An electron outside a charged metal sphere

The sphere has radius a = 7 and charge 1, and the electron has ℓ = 1. At height z, with the centrifugal term included, v = 0.25/z − 0.25/(z + 14) − 4.5/(z + 7)² + 1/(z + 7). In atomic units H = −½ d²/dz² + V on the continuum z > 0, with a hard wall at 0 and V = −v. Enclose E, the second level.

Bounds are rounded outwards (lower ones down, upper ones up). Gaps come from the printed numbers.

Near 0, v ≈ 0.25/z + 13/392, and far out v ≈ 1/(z + 7) − 1/(z + 7)² + 171.5/(z + 7)⁴.

Some values, each from the unrounded v:
z | z·v | V
0.5 | 0.268 | −0.536
2 | 0.330 | −0.165
4 | 0.409 | −0.102
8 | 0.532 | −0.0666
10 | 0.578 | −0.0578
20 | 0.720 | −0.0360
40 | 0.834 | −0.0209
80 | 0.909 | −0.0114

Temple's E ≥ ⟨H⟩ − variance/(ρ − ⟨H⟩) needs a floor ρ under all but two levels. Counting nodes in a staircase below V gives ρ = −0.0208.

Lehmann's and Ritz's bounds from z (1 + (α − 0.25)z)exp(−αz), with a geometric sequence of α chosen afresh in each row. The moments (uncertified) are Ritz's, and the variance is that of the mixture with the highest Temple bound. Gaps are relative to the binding at the best upper bound.
functions | first α | ratio | ⟨z⟩ | ⟨v⟩ | variance | lower | upper | gap/binding | seconds, given the α
2 | 0.2 | 1.3 | 17.2 | 0.0499 | 3.0e-6 | −0.03307 | −0.03281 | 0.0079 | 0.02
3 | 0.2 | 1.3 | 17.0 | 0.0503 | 2.0e-6 | −0.032920 | −0.032819 | 0.0031 | 0.02
4 | 0.2 | 1.2 | 16.4 | 0.0510 | 2.6e-7 | −0.0328933 | −0.0328876 | 1.7e-4 | 0.03
6 | 0.2 | 1.2 | 16.4 | 0.0511 | 2.9e-8 | −0.03289199 | −0.03289165 | 1.0e-5 | 0.03
9 | 0.2 | 1.2 | 16.4 | 0.0511 | 1.8e-9 | −0.032891841 | −0.032891809 | 9.7e-7 | 0.05

So −0.032891841 ≤ E ≤ −0.032891809. Half of the variance comes from z < 5.0 with two functions, and from z < 40 with 9. The state is bound by about 895 meV, 0.87 nm above the wall on average.

Varying a:
a | lower | upper
2.45 | −0.045217 | −0.045216
4.9 | −0.037228 | −0.037227
7 | −0.032892 | −0.032891
9.8 | −0.028918 | −0.028917
19.6 | −0.021629 | −0.021628